Ising model on the ABC-stacked triangular lattice, with J₁, J₂, J₃, J₅ and h

The infinite ABC-stacked triangular lattice consists of the integer points (x, y, z) with x − y ≡ z mod 3, with metric R² = x² + xy + y² + 4z². Each site has a spin σ = ±1, and H = Σ J σᵢσⱼ − Σ h σᵢ, counting each pair once, with couplings labelled by symmetry class.

class | R² | example | pairs per site
1 | 3 | (0,0,0) to (1,1,0) | 3
2 | 5 | (0,0,0) to (1,0,1) | 3
3 | 8 | (0,0,0) to (0,2,1) | 3
5 | 11 | (0,0,0) to (2,1,1) | 6

Bound the ground-state energy per site, E₀, for (J₁, J₂, J₃, J₅, h) = (3, 1, −1, 1, 18), (5, 4, 2, −2, 22), (4, 1, 1, 1, 46), (5, −3, 2, 1, 27), (4, 1, 2, 1, 20) and (5, 2, 1, −2, 19).

With spatial averages M = ⟨σ⟩ and C = ⟨σᵢσⱼ⟩, the energy per site is E = 3J₁C₁ + 3J₂C₂ + 3J₃C₃ + 6J₅C₅ − hM. An inequality that holds in every state of a small cluster can be averaged over all the cluster's symmetry images. That makes it a linear constraint on these moments in any configuration, periodic or not. Below, a, b, c, … are the values on a cluster's sites, in order, and brackets give the classes of their pairs. Each step adds a constraint that the last optimum violates, and minimizes E again. The steps were picked from a wider search, with the final certificate known.

For (3, 1, −1, 1, 18), E = −18M + 9C₁ + 3C₂ − 3C₃ + 6C₅. Term by term, E ≥ −39 at the moments (M, C₁, C₂, C₃, C₅) = (1, −1, −1, 1, −1).
On the pair a (0,0,0), b (1,1,0) [in class 1], L₁ = ⟨(1−a)(1−b)⟩ = 1 − 2M + C₁ ≥ 0. It was −2 at the last optimum; now linear programming gives E ≥ −21 at (1, 1, −1, 1, −1).
On (0,0,0), (2,1,1) [in class 5], L₂ = ⟨(1−a)(1−b)⟩ = 1 − 2M + C₅ ≥ 0. It was −2, but (0, −1, −1, 1, −1) still reaches −21.
On the triangle a (0,0,0), b (−1,2,0), c (2,1,1) [ab in class 1; ac, bc in 5], ⟨(a+b+c)²⟩ = 3 + 2C₁ + 4C₅ ≥ 1, as the sum is odd, so L₃ = 1 + C₁ + 2C₅ ≥ 0. It was −2; now E ≥ −17 at (1/3, −1/3, −1, 1, −1/3).
On (0,0,0), (1,0,1) [in class 2], L₄ = ⟨(1−a)(1−b)⟩ = 1 − 2M + C₂ ≥ 0. It was −2/3; now E ≥ −15 at (1/3, −1/3, −1/3, 1, −1/3).
On the tetrahedron a (2,−1,0), b (0,0,0), c (1,1,0), d (1,0,1) [ab, ac, bc in 1; ad, bd, cd in 2], ⟨(a+b+c+d−1)²⟩ = 5 − 8M + 6C₁ + 6C₂ ≥ 1, so L₅ = 2 − 4M + 3C₁ + 3C₂ ≥ 0. It was −4/3; now E ≥ −41/3 at (1/3, −1/3, 1/9, 1, −1/3).
On the tetrahedron a (0,0,0), b (−2,1,0), c (1,0,1), d (0,2,1) [ab, cd in 1; ac in 2; ad in 3; bc, bd in 5], ⟨(b+c+d−a−1)²⟩ = 5 − 4M − 2C₂ − 2C₃ + 4C₅ ≥ 1, so L₆ = 2 − 2M − C₂ − C₃ + 2C₅ ≥ 0. It was −4/9; now E ≥ −63/5 at (1/5, −3/5, 1/5, 1, −1/5).
On the tetrahedron a (0,0,0), b (1,1,0), c (−1,2,0), d (1,0,1) [ab, ac, bc in 1; ad, bd in 2; cd in 3], ⟨(a+b+c−d−1)²⟩ = 5 − 4M + 6C₁ − 4C₂ − 2C₃ ≥ 1, so L₇ = 2 − 2M + 3C₁ − 2C₂ − C₃ ≥ 0. It was −8/5; now E ≥ −12 at (1/2, 0, 0, 1, 0).
The certificate is E + 12 = (3/2)L₂ + (9/4)L₅ + (9/4)L₆ + (3/4)L₇, in which no term is negative. From above, a search of periodic cells suggests σ = −1 only at (0,0,0), with periods (2,0,−1), (2,−2,1), (0,2,1) (4-site cell). Per cell 6 of 12, 6 of 12, 0 of 12 and 12 of 24 pairs are antiparallel, which matches the optimum, so E₀ = −12.
Relative to the ordering energy (a uniformly random configuration’s energy minus this one’s), 12, the gap went 225%, 75%, 75%, 42%, 25%, 14%, 5.0%, 0, and dropping one constraint reopens it to 1.9% (L₂), 25% (L₅), 6.1% (L₆) or 5.0% (L₇). The simpler choice of σ = −1 only where y ≡ 0 mod 2 (2-site cell) has moments (0, −1/3, −1/3, 1, −1/3), so the certificate's nonzero terms are L₂ = 2/3, L₆ = 2/3 and L₇ = 2/3, and it lies (3/2)·(2/3) + (9/4)·(2/3) + (3/4)·(2/3) = 3 above the lower bound.

For (5, 4, 2, −2, 22), E = −22M + 15C₁ + 12C₂ + 6C₃ − 12C₅. With L₁ to L₇, E ≥ −29 at (1/2, 0, 0, −1, 1).
On the sites of L₃, (a+b−c)² ≥ 1 gives L₈ = 1 + C₁ − 2C₅ ≥ 0. It was −1; now E ≥ −23 at (1/2, 0, 0, −1, 1/2).
On (0,0,0), (0,2,1) [in class 3], L₉ = ⟨(1−a)(1−b)⟩ = 1 − 2M + C₃ ≥ 0. It was −1; now E ≥ −21 at (0, 1/3, −1, −1, 2/3).
On (0,0,0), (1,1,0), (1,0,1) [ab in 1; ac, bc in 2], (a+b+c)² ≥ 1 gives L₁₀ = 1 + C₁ + 2C₂ ≥ 0. It was −2/3; now E ≥ −97/5 at (1/5, 1/5, −3/5, −3/5, 3/5).
On a (0,0,0), b (1,1,0), c (−1,2,0), d (1,0,1), e (0,2,1) [ab, ac, bc, de in 1; ad, bd, be, ce in 2; ae, cd in 3], ⟨(a+b+c+d+e−2)²⟩ = 9 − 20M + 8C₁ + 8C₂ + 4C₃ ≥ 1, so L₁₁ = 2 − 5M + 2C₁ + 2C₂ + C₃ ≥ 0. It was −2/5; now E ≥ −127/7 at (1/7, 3/7, −5/7, −5/7, 5/7).
On the sites of L₆, ⟨(a−b+c+d−1)²⟩ = 5 − 4M + 2C₂ + 2C₃ − 4C₅ ≥ 1, so L₁₂ = 2 − 2M + C₂ + C₃ − 2C₅ ≥ 0. It was −8/7; now E ≥ −335/19 at (−1/19, −5/19, −7/19, −1, 7/19).
On the octahedron a (0,0,0), b (1,1,0), c (−1,2,0), d (1,0,1), e (−1,1,1), f (0,2,1) [ab, ac, bc, de, df, ef in 1; ad, ae, bd, bf, ce, cf in 2; af, be, cd in 3], ⟨(a+b+c+d+e+f−1)²⟩ = 7 − 12M + 12C₁ + 12C₂ + 6C₃ ≥ 1, so L₁₃ = 1 − 2M + 2C₁ + 2C₂ + C₃ ≥ 0. It was −22/19; now E ≥ −47/3 at (1/3, 1/9, −1/3, 1/9, 5/9).
The certificate is E + 47/3 = L₄ + 5L₈ + (8/3)L₁₁ + L₁₂ + (7/3)L₁₃. Take σ = −1 only where 4x + 2y − z ≡ 0 mod 9 (3-site cell). Per cell 4 of 9, 6 of 9, 4 of 9 and 4 of 18 pairs are antiparallel, which matches the optimum, so E₀ = −47/3.
Relative to the ordering energy, 47/3, the gap went 85%, 47%, 34%, 24%, 16%, 13%, 0, and dropping one constraint reopens it to 32% (L₈), 8.5% (L₁₁), 4.3% (L₁₂) or 13% (L₁₃). Dropping just L₄ costs nothing. For general couplings the multipliers are 3J₂ − J₁ − 4J₃ − J₅ on L₄, J₁ − 2J₃ − 2J₅ on L₈, (2J₁ − 6J₂ + 2J₃ + 2J₅ + h)/3 on L₁₁, 2J₃ − J₁ − J₅ on L₁₂ and (J₁ + 6J₂ + J₃ + J₅ − h)/3 on L₁₃. Varying h alone, the proof holds for 14 ≤ h ≤ 29.

For (4, 1, 1, 1, 46), E = −46M + 12C₁ + 3C₂ + 3C₃ + 6C₅. With L₁ to L₁₃, E ≥ −114/5 at (3/5, 1/5, 1/5, 1/5, 1/5).
On a (0,0,0), b (1,1,0), c (−1,2,0), d (1,0,1), e (2,1,1), f (0,2,1) [ab, ac, bc, de, df, ef in 1; ad, bd, be, bf, cf in 2; af, cd in 3; ae, ce in 5], ⟨(a+b+c+d+e+f−3)²⟩ = 15 − 36M + 12C₁ + 10C₂ + 4C₃ + 4C₅ ≥ 1, so L₁₄ = 7 − 18M + 6C₁ + 5C₂ + 2C₃ + 2C₅ ≥ 0. It was −4/5; now E ≥ −68/3 at (2/3, 1/3, 1/3, 1/3, 1/3).
The certificate is E + 68/3 = 11L₁ + (17/3)L₂ + (13/6)L₄ + (8/3)L₉ + (1/6)L₁₄. Take σ = −1 only where 2x + z ≡ 0 mod 6 (6-site cell). Per cell 6 of 18, 6 of 18, 6 of 18 and 12 of 36 pairs are antiparallel, which matches the optimum, so E₀ = −68/3.
Relative to the ordering energy, 68/3, the gap went 0.59%, 0, and dropping one constraint reopens it to 8.1% (L₁), 7.1% (L₂), 3.5% (L₄), 9.7% (L₉) or 0.59% (L₁₄). As C₃ = 1/3 − L₁ − (1/3)L₂ − (5/6)L₄ + (2/3)L₉ + (1/6)L₁₄, any configuration within ε of E₀ has 1/3 − (5/13)ε ≤ C₃ ≤ 1/3 + ε.

For (5, −3, 2, 1, 27), E = −27M + 15C₁ − 9C₂ + 6C₃ + 6C₅. With L₁ to L₁₄, E ≥ −22 at (0, −1/3, 1, −1, −1/3).
On the rectangle a (2,−1,0), b (0,0,0), c (2,1,1), d (0,2,1) [ab, cd in 1; ac, bd in 3; ad, bc in 5], ⟨(a+b+c+d−1)²⟩ = 5 − 8M + 4C₁ + 4C₃ + 4C₅ ≥ 1, so L₁₅ = 1 − 2M + C₁ + C₃ + C₅ ≥ 0. It was −2/3; now E ≥ −96/5 at (2/5, 1/5, 1, −1/5, −1/5).
On the sites of L₅, ⟨(a+b+c−d−1)²⟩ = 5 − 4M + 6C₁ − 6C₂ ≥ 1, so L₁₆ = 2 − 2M + 3C₁ − 3C₂ ≥ 0. It was −6/5; now E ≥ −870/53 at (26/53, 1/53, 19/53, −1/53, −1/53).
On a (0,0,0), b (−1,2,0), c (0,3,0), d (1,0,1), e (−1,1,1), f (2,1,1), add these lines, whose means follow the arrows:
  −(a + e) − 2(b + c + d + f) → −10M
  ab + bc + de + df → 4C₁
  −ae → −C₂
  bd + cf → 2C₃
  af + bf + cd + ce → 4C₅
Over 2⁶ states the least sum is −5, so L₁₇ = 5 − 10M + 4C₁ − C₂ + 2C₃ + 4C₅ ≥ 0. It was −16/53; now E ≥ −786/49 at (22/49, −3/49, 15/49, −5/49, 3/49).
On the octahedron a (2,−1,0), b (0,0,0), c (1,1,0), d (1,0,1), e (2,1,1), f (0,2,1), add:
  −(c + d) − 2(a + b + e + f) → −10M
  ab + ac + bc + de + df + ef → 6C₁
  −cd → −C₂
  ae + bf → 2C₃
  af + be → 2C₅
Over 2⁶ states the least sum is −5, so L₁₈ = 5 − 10M + 6C₁ − C₂ + 2C₃ + 2C₅ ≥ 0. It was −12/49; now E ≥ −255/16 at (7/16, 0, 3/8, −1/8, 0).
The certificate is E + 255/16 = (81/32)L₉ + (3/32)L₁₅ + (39/16)L₁₆ + (81/64)L₁₇ + (27/64)L₁₈. Take σ = −1 only at (0,0,0), (3,0,0), (−2,1,0), (2,2,0), (−1,1,1), (2,1,1), (2,0,2), (3,1,2), (3,0,3), with periods (4,0,−2), (4,−4,2), (0,4,2) (32-site cell). Per cell 48 of 96, 30 of 96, 54 of 96 and 96 of 192 pairs are antiparallel, which matches the optimum, so E₀ = −255/16.
Relative to the ordering energy, 255/16, the gap went 38%, 20%, 3.0%, 0.65%, 0, and dropping one constraint reopens it to 15% (L₉), 0.39% (L₁₅), 19% (L₁₆), 1.9% (L₁₇) or 0.65% (L₁₈). As M = 7/16 − (9/32)L₉ + (21/32)L₁₅ + (1/16)L₁₆ − (9/64)L₁₇ − (3/64)L₁₈, any configuration within ε of E₀ has 7/16 − (1/9)ε ≤ M ≤ 7/16 + 7ε.

For (4, 1, 2, 1, 20), E = −20M + 12C₁ + 3C₂ + 6C₃ + 6C₅. With L₁ to L₁₈, E ≥ −293/29 at (7/29, −11/29, 1/29, 5/29, −9/29).
On (2,−1,0), (0,0,0), (1,1,0) [all pairs in class 1], (a+b+c)² ≥ 1 gives L₁₉ = 1 + 3C₁ ≥ 0. It was −4/29; now E ≥ −111/11 at (3/11, −1/3, 1/33, 5/33, −3/11).
On the sites of L₁₄, ⟨(a+b+c+d+e+f−1)²⟩ = 7 − 12M + 12C₁ + 10C₂ + 4C₃ + 4C₅ ≥ 1, so L₂₀ = 3 − 6M + 6C₁ + 5C₂ + 2C₃ + 2C₅ ≥ 0. It was −8/11; now E ≥ −29/3 at (1/3, −2/9, 1/9, −1/9, 0).
On a (2,−1,0), b (0,0,0), c (3,0,0), d (1,1,0), e (2,2,0), f (1,0,1), g (2,1,1), k (0,2,1), add:
  −2(a + b + c + e + f + g) − 3(d + k) → −18M
  ab + ad + bd + cd + ce + de + fg + fk + gk → 9C₁
  dk → C₂
  ag + bk + cf + ek → 4C₃
  ak + bg + ck + ef → 4C₅
Over 2⁸ states the least sum is −8, so L₂₁ = 8 − 18M + 9C₁ + C₂ + 4C₃ + 4C₅ ≥ 0. It was −1/3; now E ≥ −19/2 at (1/4, −1/3, 1/6, −1/6, 0).
The certificate is E + 19/2 = (9/4)L₁₅ + (5/32)L₁₆ + (9/16)L₂₀ + (21/32)L₂₁. Take σ = −1 only where y + 4z ≡ 0, 2, 5 mod 8 (8-site cell). Per cell 16 of 24, 10 of 24, 14 of 24 and 24 of 48 pairs are antiparallel, which matches the optimum, so E₀ = −19/2.
Relative to the ordering energy, 19/2, the gap went 6.4%, 6.2%, 1.8%, 0, and dropping one constraint reopens it to 16% (L₁₅), 3.9% (L₂₀) or 1.8% (L₂₁). Dropping just L₁₆ costs nothing. The simpler choice of σ = −1 only where y ≡ 0 mod 3 (3-site cell) has moments (1/3, −1/3, 1/9, 1/9, 1/9), so the certificate's nonzero term is L₁₅ = 2/9, and it lies (9/4)·(2/9) = 1/2 above the lower bound.

For (5, 2, 1, −2, 19), E = −19M + 15C₁ + 6C₂ + 3C₃ − 12C₅. With L₁ to L₂₁, E ≥ −43/3 at (1/3, −1/3, 1/9, 1/9, 1/3).
On a cluster of 14 sites, optimized weights (not listed), checked on all 2¹⁴ states, give L₂₂ = 41 − 72M + 46C₁ + 22C₂ + 11C₃ − 24C₅ ≥ 0. It was −8/3; now E ≥ −41/3 at (1/3, −1/9, −1/9, 1/9, 4/9).
The certificate is E + 41/3 = 3L₈ + (1/6)L₁₁ + (1/12)L₁₃ + (1/4)L₂₂. Take σ = −1 only where 7x + 2y − z ≡ 0, 6 mod 18 (6-site cell). Per cell 10 of 18, 8 of 18, 12 of 18 and 10 of 36 pairs are antiparallel, and the moments are (1/3, −1/9, 1/9, −1/3, 4/9), so E₀ = −41/3.
Relative to the ordering energy, 41/3, the gap went 4.9%, 0, and dropping one constraint reopens it to 28% (L₈), 0.17% (L₁₁), 0.24% (L₁₃) or 4.9% (L₂₂). The simpler choice of σ = −1 only where 4x + 2y − z ≡ 0 mod 9 (3-site cell) has moments (1/3, 1/9, −1/3, 1/9, 5/9), so the certificate's nonzero term is L₂₂ = 8/3, and it lies (1/4)·(8/3) = 2/3 above the lower bound.

The searches whose results were kept took 2 s.